A ladder of bounds on the lowest ¹Σ⁺, ³Σ⁺ and ³Π levels of LiHeH⁴⁺ (line with spacings R and 2R, R = 1.25 bohr)

Two electrons move in the continuum around fixed nuclei: He, H and Li lie on a line in that order, with spacings R and 2R, where R = 1.25. In atomic units Ĥ = h₁ + h₂ + 1/r₁₂, with h = −∇²/2 − 2/r_He − 1/r_H − 3/r_Li. Energies omit the nuclear repulsion, 2/1.25 + 3/2.5 + 6/3.75 = 4.4. The point group is C∞v, of whose rotations about the z axis only multiples of 45° are used to sort the states. In each of the sectors ¹Σ⁺ (totally symmetric), ³Σ⁺ and ³Π (transforming like x), the levels are E₀ ≤ E₁ ≤ …, with each multiplet counted once. Enclose E₀.

Bounds are rounded outwards (lower ones and ρ down, upper ones up). Percentage gaps come from the printed numbers.

The simplest bound unites the centres. With the hydrogen-like g_A = −∇²/2 − 6/r_A, h = (1/3)g_He + (1/6)g_H + (1/2)g_Li, so dropping the repulsion and filling each g's shells gives at least −36 for singlets (1s²) and −22.5 for triplets (1s 2s). The states of h below −1.12 are counted by the eigenvalues above 1 of its Birman–Schwinger kernel. Expanding that in 1518 Sturmians, with a bound on the rest, shows that eigenvalue number 18 is at most 0.963, so there are only 17: 7×σ + 4×π + δ. Gaussian orbitals |i⟩ approximate those, and 6×σ + 3×π more allow for correlation. Bounds on their residuals prove h ≥ Σ eᵢ|i⟩⟨i| − 1.12(1 − P), where P projects on all 29. These are the main ones used below, with their radius about the centre of charge, their mean inverse distance from each kind of centre (which shows where they sit) and their e:

orbital | √⟨r²⟩ | ⟨1/r_He⟩ | ⟨1/r_H⟩ | ⟨1/r_Li⟩ | e
1σ | 1.75 | 0.27 | 0.40 | 3.00 | −5.440
2σ | 2.00 | 1.86 | 1.00 | 0.29 | −3.699
3σ | 1.54 | 0.78 | 1.00 | 0.55 | −2.632
1π | 2.11 | 0.34 | 0.47 | 0.67 | −2.077
4σ | 2.2 | 0.54 | 0.76 | 0.67 | −1.869
5σ | 2.8 | 0.28 | 0.37 | 0.78 | −1.837
2π | 2.4 | 0.56 | 0.56 | 0.44 | −1.787
3π | 3.0 | 0.44 | 0.42 | 0.40 | −1.265
4π | 3.8 | 0.26 | 0.31 | 0.34 | −1.159

¹Σ⁺ has 13·14/2 (σ⊗σ) + 7·8/2 (π⊗π) + 1·2/2 (δ⊗δ) = 120 configurations. ³Σ⁺ has 13·12/2 (σ⊗σ) + 7·6/2 (π⊗π) = 99 configurations. ³Π has 13·7 (σ⊗π) + 7·1 (π⊗δ) = 98 configurations. Without repulsion a configuration has its bare energy, the sum of its e. A state with an electron outside P is only known to lie above −5.440 − 1.12 = −6.560, a ceiling on every bound from these orbitals. Bazley's projection restores part of the repulsion: by Cauchy–Schwarz, 1/r₁₂ is at least the operator that is (Q r₁₂ Q)⁻¹ on a set Q of configurations and 0 elsewhere, so that replacement lowers every level.

Alone in Q, a configuration is lifted by 1/⟨r₁₂⟩, which is less than its true ⟨1/r₁₂⟩, while the others stay at their bare energies. The lowest few are:

sector | configuration | bare | ⟨r₁₂⟩ | bare + 1/⟨r₁₂⟩ | ⟨1/r₁₂⟩
¹Σ⁺ | (1σ)² | −5.440 − 5.440 = −10.880 | 0.7304 | −9.51 | 1.87
¹Σ⁺ | 1σ 2σ | −5.440 − 3.699 = −9.139 | 3.540 | −8.86 | 0.296
¹Σ⁺ | 1σ 3σ | −5.440 − 2.632 = −8.072 | 2.401 | −7.66 | 0.549
¹Σ⁺ | (2σ)² | −3.699 − 3.699 = −7.398 | 1.145 | −6.52 | 1.19
³Σ⁺ | 1σ 2σ | −5.440 − 3.699 = −9.139 | 3.541 | −8.86 | 0.295
³Σ⁺ | 1σ 3σ | −5.440 − 2.632 = −8.072 | 2.436 | −7.66 | 0.495
³Σ⁺ | 1σ 4σ | −5.440 − 1.869 = −7.309 | 2.440 | −6.90 | 0.528
³Σ⁺ | 1σ 5σ | −5.440 − 1.837 = −7.277 | 1.869 | −6.74 | 0.668
³Π | 1σ 1π | −5.440 − 2.077 = −7.517 | 2.035 | −7.03 | 0.612
³Π | 1σ 2π | −5.440 − 1.787 = −7.227 | 3.109 | −6.91 | 0.414
³Π | 1σ 3π | −5.440 − 1.265 = −6.705 | 3.312 | −6.40 | 0.389
³Π | 1σ 4π | −5.440 − 1.159 = −6.599 | 3.713 | −6.33 | 0.331

With Q made of all configurations of the lowest orbitals (32 s in all), each sector's first two levels are bounded as follows:

orbitals | size of Q in ¹Σ⁺ | E₀ ≥ | E₁ ≥ | size of Q in ³Σ⁺ | E₀ ≥ | E₁ ≥ | size of Q in ³Π | E₀ ≥ | E₁ ≥
1 | 1 | −9.511 | −9.139 | 0 | −9.139 | −8.072 | 0 | −7.517 | −7.227
2 | 3 | −9.511 | −8.857 | 1 | −8.857 | −8.072 | 0 | −7.517 | −7.227
3 | 6 | −9.503 | −8.851 | 3 | −8.852 | −7.648 | 0 | −7.517 | −7.227
5 | 7 | −9.501 | −8.851 | 3 | −8.852 | −7.648 | 3 | −7.227 | −7.026
7 | 16 | −9.469 | −8.849 | 10 | −8.850 | −7.631 | 5 | −7.227 | −7.024
12 | 25 | −9.462 | −8.849 | 16 | −8.849 | −7.629 | 14 | −7.059 | −6.801
17 | 39 | −9.458 | −8.849 | 27 | −8.849 | −7.625 | 32 | −7.054 | −6.793
22 | 71 | −9.430 | −8.848 | 55 | −8.848 | −7.618 | 55 | −7.052 | −6.784
29 | 120 | −9.314 | −8.847 | 99 | −8.848 | −7.614 | 98 | −7.047 | −6.770

For a normalized ψ of K symmetrized correlated Gaussians, λ = ⟨Ĥ⟩ is an upper bound and r = (Ĥ − λ)ψ is the residual. If λ < ρ ≤ E₁, then (Ĥ − E₀)(Ĥ − ρ) ≥ 0, which gives Temple's E₀ ≥ λ − ‖r‖²/(ρ − λ). Even with half its kinetic energy, h is certified to stay above −11.8. So with T the electrons' kinetic energy and any s > 0, Ĥ + c ≥ (T + s)/2 for c = 23.6 + s/2. Dividing the product by Ĥ + c discounts the residual's short wavelengths, and gives the weighted bound E₀ ≥ λ − μ(ρ + c)/(ρ − λ) for a certified μ ≥ 2⟨r|(T + s)⁻¹|r⟩. Both norms are rounded up far enough to cover the rounding of λ.

¹Σ⁺ has ρ = −8.847, s = 5 and c = 26.1:

K | λ | ‖r‖² | μ | Temple's bound | weighted bound | seconds
4 | −9.109 | 23.0 | 0.108 | −96.9 | −16.221 | 0.3
8 | −9.149 | 12.3 | 0.0163 | −49.9 | −10.081 | 0.6
16 | −9.156 | 5.73 | 0.00262 | −27.7 | −9.303 | 1.1
32 | −9.1578 | 2.98 | 0.000640 | −18.75 | −9.1934 | 2.4
64 | −9.15809 | 1.16 | 5.71×10⁻⁵ | −12.89 | −9.16126 | 6.7
128 | −9.158111 | 0.410 | 3.44×10⁻⁶ | −10.48 | −9.158302 | 19
256 | −9.1581127 | 0.304 | 5.70×10⁻⁷ | −10.136 | −9.1581444 | 59

In the last row ρ − λ = 0.3111127, so the weighted bound subtracts 5.70×10⁻⁷·17.253/0.3111127 ≤ 0.0000317.

³Σ⁺ has ρ = −7.614, s = 5 and c = 26.1:

K | λ | ‖r‖² | μ | Temple's bound | weighted bound | seconds
4 | −8.710 | 20.9 | 0.202 | −27.8 | −12.118 | 0.2
8 | −8.805 | 14.3 | 0.0650 | −20.9 | −9.814 | 0.5
16 | −8.834 | 8.82 | 0.0137 | −16.07 | −9.042 | 1.1
32 | −8.8401 | 3.74 | 0.00163 | −11.90 | −8.8647 | 2.5
64 | −8.84075 | 1.43 | 0.000131 | −10.01 | −8.84273 | 5.5
128 | −8.840807 | 0.467 | 9.05×10⁻⁶ | −9.222 | −8.840944 | 16
256 | −8.8408101 | 0.273 | 1.07×10⁻⁶ | −9.064 | −8.8408263 | 54

In the last row ρ − λ = 1.2268101, so the weighted bound subtracts 1.07×10⁻⁶·18.486/1.2268101 ≤ 0.0000162.

³Π has ρ = −6.77, s = 5 and c = 26.1 (its Gaussians also reach ³Φ, which Bazley's bound puts above −6.560):

K | λ | ‖r‖² | μ | Temple's bound | weighted bound | seconds
4 | −6.960 | 16.5 | 0.0919 | −93.9 | −16.310 | 0.2
8 | −7.008 | 12.1 | 0.0452 | −57.9 | −10.680 | 0.6
16 | −7.033 | 6.39 | 0.0111 | −31.4 | −7.849 | 1.6
32 | −7.0382 | 2.93 | 0.00157 | −18.0 | −7.1514 | 3.5
64 | −7.0389 | 1.17 | 0.000232 | −11.39 | −7.0556 | 7.8
128 | −7.03903 | 0.597 | 4.73×10⁻⁵ | −9.26 | −7.04243 | 23
256 | −7.03904 | 0.463 | 1.62×10⁻⁵ | −8.76 | −7.04021 | 75

In the last row ρ − λ = 0.26904, so the weighted bound subtracts 1.62×10⁻⁵·19.33/0.26904 ≤ 0.00117.

Here are the lower bounds together. In brackets is each one's gap to the best upper bound, relative to the ionization energy (the ion's ground energy, from a separate trial function, less this level's upper bound: −5.436 + 9.158 = 3.722 for ¹Σ⁺, −5.436 + 8.840 = 3.404 for ³Σ⁺, −5.436 + 7.039 = 1.603 for ³Π).

method | ¹Σ⁺ | ³Σ⁺ | ³Π
united centres | −36 (721%) | −22.5 (401%) | −22.5 (965%)
bare | −10.880 (46%) | −9.139 (8.8%) | −7.517 (30%)
Bazley, one configuration | −9.511 (9.5%) | −8.857 (0.48%) | −7.227 (12%)
Bazley, 29 orbitals | −9.314 (4.2%) | −8.848 (0.21%) | −7.047 (0.50%)
Temple | −10.136 (26%) | −9.064 (6.6%) | −8.76 (107%)
weighted | −9.1581444 (0.00085%) | −8.8408263 (0.00048%) | −7.04021 (0.073%)
E₀ ∈ | [−9.1581444, −9.1581127] | [−8.8408263, −8.8408101] | [−7.04021, −7.03904]

³Σ⁺ − ¹Σ⁺ is in [0.3172864, 0.3173343], and the first row whose bound on ³Σ⁺ proves that order is "bare". ³Π − ¹Σ⁺ is in [2.1179027, 2.1191044], and the first row whose bound on ³Π proves that order is "bare". Adding 4.4 for the centres puts ¹Σ⁺ above −4.759, at least 2.463 above separated ground-state Li⁺ + He²⁺ + H⁺ (at most −(3 − 5/16)² ≤ −7.222, by a screened 1s² trial function). Adding 4.4 for the centres puts ³Σ⁺ above −4.441, at least 2.059 above separated ground-state Li²⁺ + He⁺ + H⁺ (−9/2 − 2 = −6.5). The lowest triplet is ³Σ⁺, as the same methods give ³Π ≥ −7.04021 and at least −6.560 in every other sector. The last trial functions have these means, which are not bounds (Σ runs over the electrons, and equivalent centres are averaged):

state | kinetic energy | r₁₂ | 1/r₁₂ | Σ1/r_He | Σ1/r_H | Σ1/r_Li
¹Σ⁺ | 7.231 | 0.879 | 1.554 | 0.543 | 0.817 | 5.347
³Σ⁺ | 6.442 | 3.59 | 0.289 | 2.171 | 1.370 | 3.286
³Π | 5.306 | 3.17 | 0.364 | 0.812 | 0.995 | 3.363